Bounds from concavity in the Hubbard model with correlated hopping on the chain of linked pentagons at n = 1

Spin-½ electrons move on an infinite one-dimensional lattice with sites A, B, C, D and E in each cell. Each cell's bonds, with the far end's cell offset in brackets, are of four types:
  α (in pentagons): A–B, C–D
  β (in pentagons): A–E, D–E
  γ (in pentagons): B–C
  δ (links): D–A(1)
Coordination numbers are 3 for A and D, and 2 for B, C and E.

  H = Σ_bonds [−t T_ij + κ(X_ij + X_ji)] + Σ_sites U d_i,

with T_ij = Σ_σ (c†_iσ c_jσ + h.c.), n_i = n_i↑ + n_i↓, d_i = n_i↑ n_i↓ and X_ij = Σ_σ (c†_iσ c_jσ + h.c.) n_i,−σ. Here t = 1, κ = 0.2 and U = 1. There is n = 1 electron per site, and e is the ground-state energy per site. What do energy bounds at other values of U prove about w = ⟨∂H/∂U⟩ per site, in any ground state at U = 1?

Bounds on e and w are rounded outwards (lower ones down, upper ones up). Gaps come from the printed numbers.

Here w = 0.4⟨d_i on A and D⟩ + 0.4⟨d_i on B and C⟩ + 0.2⟨d_i on E⟩, averaged over equivalent terms. The ground state at U = 1 is a trial state at any other U, so e(U) ≤ e(1) + (U − 1)w. A lower bound at a larger U therefore limits w from below, and one at a smaller U from above.

Lower bounds come from Anderson's argument. In a symmetry-averaged state equivalent terms have equal means, so one cell of H − μ Σ n_i has the same mean as any cluster operator h with the same total coefficient for each type of term. That mean is at least the lowest level of h over all particle numbers, or the sum of these if several clusters share h. The equivalent sites are A ~ D and B ~ C. The coefficients are optimized on the sites C0 D0 E0 A1 (I) and A0 B0 C0 D0 (II), and then on D0 A1 B1 C1 D1 E1 A2, in 0.6 s a point. Sites are named by position, so B1 is site B of cell 1. Upper bounds are from matrix-product states of bond dimension up to 56. The gap between the two is given relative to the energy that the upper bound gains over uncorrelated sites, filled at random so as to minimize just the on-site terms. These have energy 0.

At U = 1, with sites numbered from 1 as listed, the coefficients on four sites, at μ = 0.9, round to
  h on I = −1.17 T_12 − 2 T_23 − T_24 + 0.21 X_21 + 0.4 X_23 + 0.4 X_32 + 0.3 X_24 + 0.1 X_42 + 1.92 d_2 + 0.01 d_1 + d_3 − 1.53 n_2 − 0.04 n_4 − 0.01 n_1 − 0.9 n_3.
  h on II = −0.83(T_12 + T_34)/2 − T_23 + 0.19(X_12 + X_43)/2 + 0.4(X_21 + X_34)/2 + 0.4(X_23 + X_32)/2 + 0.08(d_1 + d_4)/2 + 1.99(d_2 + d_3)/2 − 0.23(n_1 + n_4)/2 − 1.79(n_2 + n_3)/2.
With 0, 1, 2, … electrons the lowest levels are about 0.00, −3.64, −5.90, −6.005, −6.008, −6.009, −5.95, −3.91, −2.03 on I; 0.00, −1.99, −3.18, −3.37, −3.483, −3.454, −3.455, −2.69, −1.97 on II. The proved minima give e ≥ [−6.0087 − 3.4831 + 0.9 × 5]/5 ≥ −0.999.

At U = 2, the coefficients on four sites, at μ = 1.41, round to
  h on I = −1.13 T_12 − 2 T_23 − T_24 + 0.21 X_21 + 0.02 X_12 + 0.4 X_23 + 0.4 X_32 + 0.29 X_24 + 0.11 X_42 + 3.87 d_2 − 0.02 d_4 + 0.04 d_1 + 2 d_3 − 2.56 n_2 − 0.03 n_4 − 0.04 n_1 − 1.41 n_3.
  h on II = −0.87(T_12 + T_34)/2 − T_23 + 0.19(X_12 + X_43)/2 + 0.38(X_21 + X_34)/2 + 0.4(X_23 + X_32)/2 + 0.15(d_1 + d_4)/2 + 3.96(d_2 + d_3)/2 − 0.23(n_1 + n_4)/2 − 2.78(n_2 + n_3)/2.
The levels are about 0.00, −4.41, −6.81, −6.969, −6.968, −6.970, −6.84, −4.71, −2.19 on I; 0.00, −2.47, −3.89, −4.07, −4.173, −4.12, −4.07, −3.12, −1.91 on II. The proved minima give e ≥ [−6.9698 − 4.1733 + 1.41 × 5]/5 ≥ −0.819.

The table's other lower bounds, including all those on 7 sites, come from separate certificates that are not shown. Unless stated otherwise, what follows uses the better lower bound in each row.
U | lower bound, 4 sites | lower bound, 7 sites | upper bound | gap
0 | −1.220 | −1.117 | – | –
0.25 | −1.160 | −1.056 | – | –
0.5 | −1.103 | −0.997 | −0.950 | 4.9%
0.75 | −1.050 | −0.941 | – | –
1 | −0.999 | −0.888 | −0.841 | 5.6%
1.5 | −0.904 | −0.790 | – | –
2 | −0.819 | −0.701 | −0.657 | 6.7%
3 | −0.675 | −0.555 | – | –
4 | −0.563 | −0.447 | – | –

The chords from U = 1 are:
  to 0: w ≤ (−0.841 + 1.117) ≤ 0.276
  to 0.25: w ≤ (−0.841 + 1.056)/0.75 ≤ 0.287
  to 0.5: w ≤ (−0.841 + 0.997)/0.5 ≤ 0.312
  to 0.75: w ≤ (−0.841 + 0.941)/0.25 ≤ 0.400
  to 1.5: w ≥ (−0.790 + 0.841)/0.5 ≥ 0.102
  to 2: w ≥ (−0.701 + 0.841) ≥ 0.140
  to 3: w ≥ (−0.555 + 0.841)/2 ≥ 0.143
  to 4: w ≥ (−0.447 + 0.841)/3 ≥ 0.131
So 0.143 ≤ w ≤ 0.276, from U = 3 and 0. The trial state has 0.207 (uncertified). With four sites the range is 0.092 to 0.379. The short chord to 1.5 is not the best, and over so small a step the gap 0.047 amounts to 0.094 in w.

At U = 0.5 the best chords go to 2 and 0: w ≥ (−0.701 + 0.950)/1.5 ≥ 0.166 and w ≤ (−0.950 + 1.117)/0.5 ≤ 0.334, against 0.229 in the trial state.
At U = 2 the best chords go to 4 and 0.5: w ≥ (−0.447 + 0.657)/2 ≥ 0.105 and w ≤ (−0.657 + 0.997)/1.5 ≤ 0.227, against 0.161 in the trial state.
These two ranges overlap, so they do not prove that w changes at all. Concavity also fills in the table: e(1.25) is at least the average of −0.888 and −0.790, so at least −0.839, and at most −0.841 + 0.25 × (0.276) ≤ −0.772.